Contact forces on a line: energy bounds for AAAABB with masses 6 : 1

Particles on a continuous line, at zero total momentum, have H = Σpᵢ²/2mᵢ − Σgᵢⱼ δ(xᵢ − xⱼ), with ħ = 1, masses m_A = 6 and m_B = 1, and couplings g_AA = 3, g_AB = 2 and g_BB = 0. Like particles are bosons. Bound the bottom E of the spectrum of AAAABB, and test its stability.

Bounds given as decimals are rounded outwards (lower ones down, upper ones up), and decimal values of ε down. Percentages come from the printed numbers.

Pairs. If the kinetic energy is shared out as Σaᵢⱼpᵢⱼ², with pᵢⱼ conjugate to xᵢ − xⱼ, each attractive pair contributes at least −g²/4a. With μ the reduced mass, the naive a = 1/(10μ) drops the pairs' overall motion, and Hall and Post's a = (mᵢ + mⱼ)/(2μΣm) does not. Their optimized version also mixes spectators' momenta into each pᵢⱼ (particles are numbered alphabetically). Percentages are gaps to the best upper bound, relative to its size.
The attractive pairs AA and AB get a = (1/30, 7/60) and E ≥ 6 × (−135/2) + 8 × (−60/7) = −3315/7 (159%), or a = (1/13, 49/312) and E ≥ 6 × (−117/4) + 8 × (−312/49) = −22191/98 (24%). With p₁₂ = (p₁ − p₂)/2 and p₁₅ = (p₁ − p₅)/2 + (167/389)(p₂ + p₃ + p₄) + (333/778)p₆, the shares can be a = (0.081882, 0.14513), rounded down, and E ≥ −220.0 (20%).

Orderings. Cut space into the orderings of the particles, and split each contact's g into shares y and y′ for the two orderings that meet there. In one ordering, give the particles numbers u that step up by y from left to right. Completing the squares |∂ᵢΨ + 2mᵢuᵢΨ|², with Σmu shifted to 0, absorbs those shares and leaves the energy ε = −2[Σmu² − (Σmu)²/Σm], so E ≥ min ε. One choice is y = g/2. Another is Barta's, 2mᵢuᵢ = −∂ᵢ ln ψ for ψ = exp(−Σκᵢⱼ|xᵢ − xⱼ|) with κ = μg, and then ε is ψ's local energy. Mirror images are counted together.
Here κ = 9 (AA), 12/7 (AB) and 0 (BB).
ordering | ε for y = g/2 | 2mu from ψ | its ε
AAAABB | −174 | −213/7, −87/7, 39/7, 165/7, 48/7, 48/7 | −9111/49
AAABAB | −2518/13 | −213/7, −87/7, 39/7, 24/7, 27, 48/7 | −8955/49
AAABBA | −174 | −213/7, −87/7, 39/7, 24/7, 24/7, 213/7 | −8895/49
AABAAB | −10273/52 | −213/7, −87/7, 0, 9, 27, 48/7 | −8871/49
AABABA | −2770/13 | −213/7, −87/7, 0, 9, 24/7, 213/7 | −8811/49
AABBAA | −174 | −213/7, −87/7, 0, 0, 87/7, 213/7 | −8823/49
ABAAAB | −2497/13 | −213/7, −24/7, −9, 9, 27, 48/7 | −8859/49
ABAABA | −829/4 | −213/7, −24/7, −9, 9, 24/7, 213/7 | −1257/7
BAAAAB | −709/4 | −48/7, −27, −9, 9, 27, 48/7 | −8919/49
Halving is limited by AABABA, where u = (0, 3/2, 5/2, 7/2, 9/2, 11/2) and E ≥ −2[295 − 70²/26] = −2770/13 (17%). Barta's choice is limited by AAAABB, and gives E ≥ −9111/49 (1.7%).

Best shares. Maximizing min ε, with y + y′ ≥ g at each contact, is a convex problem, whose solution is rounded here. The last column compares its multipliers with the orderings' probabilities in the best one-term trial state shown below, each rounded so that they add up to 1.
ordering | y | ε | probability
AAAABB | 1.5, 1.5, 1.5, 1.351, 0 | −182.9 | 0.300 / 0.290
AAABAB | 1.5, 1.5, 1.16, 0.649, 1.121 | −183.0 | 0.117 / 0.118
AAABBA | 1.5, 1.5, 1.221, 0, 0.879 | −182.9 | 0.026 / 0.027
AABAAB | 1.5, 0.973, 0.84, 1.5, 1.141 | −182.9 | 0.101 / 0.102
AABABA | 1.5, 1.029, 0.779, 0.948, 0.859 | −183.0 | 0.023 / 0.023
AABBAA | 1.5, 1.052, 0, 1.052, 1.5 | −182.9 | 0.009 / 0.009
ABAAAB | 0.79, 1.027, 1.5, 1.5, 1.159 | −182.9 | 0.127 / 0.129
ABAABA | 0.841, 0.971, 1.5, 0.971, 0.841 | −182.9 | 0.014 / 0.015
BAAAAB | 1.21, 1.5, 1.5, 1.5, 1.21 | −182.9 | 0.283 / 0.287
So E ≥ −183.0, and with six decimals in y, E ≥ −182.891 (0.0071%, 0.1 s).

Upper bounds. The state exp(−Σ c × gap between neighbours) is continuous if each rate c depends only on the two groups that the gap separates, and an ordering then has weight Π1/c, as does its mirror image.
Barta's ψ has c = 213/7 (A|AAABB), 48/7 (B|AAAAB), 300/7 (AA|AABB), 237/7 (AB|AAAB), 96/7 (BB|AAAA), 261/7 (AAA|ABB) and 300/7 (AAB|AAB), and the weighted mean of its ε gives E ≤ −182.8. A sum of six such terms gives −182.878 (0.2 s).

Result. The same method bounds the fragments, whose energies are the break-up thresholds. For the whole cluster, −182.891 ≤ E ≤ −182.878. The thresholds obey E(AAAAB) ≥ −158.887, E(AAAA) + E(BB) ≥ −135.000, E(AAABB) ≥ −81.399 and E(AAAB) + E(AB) ≥ −69.373, and the rest are no lower than the last, so AAAABB is stable by at least 23.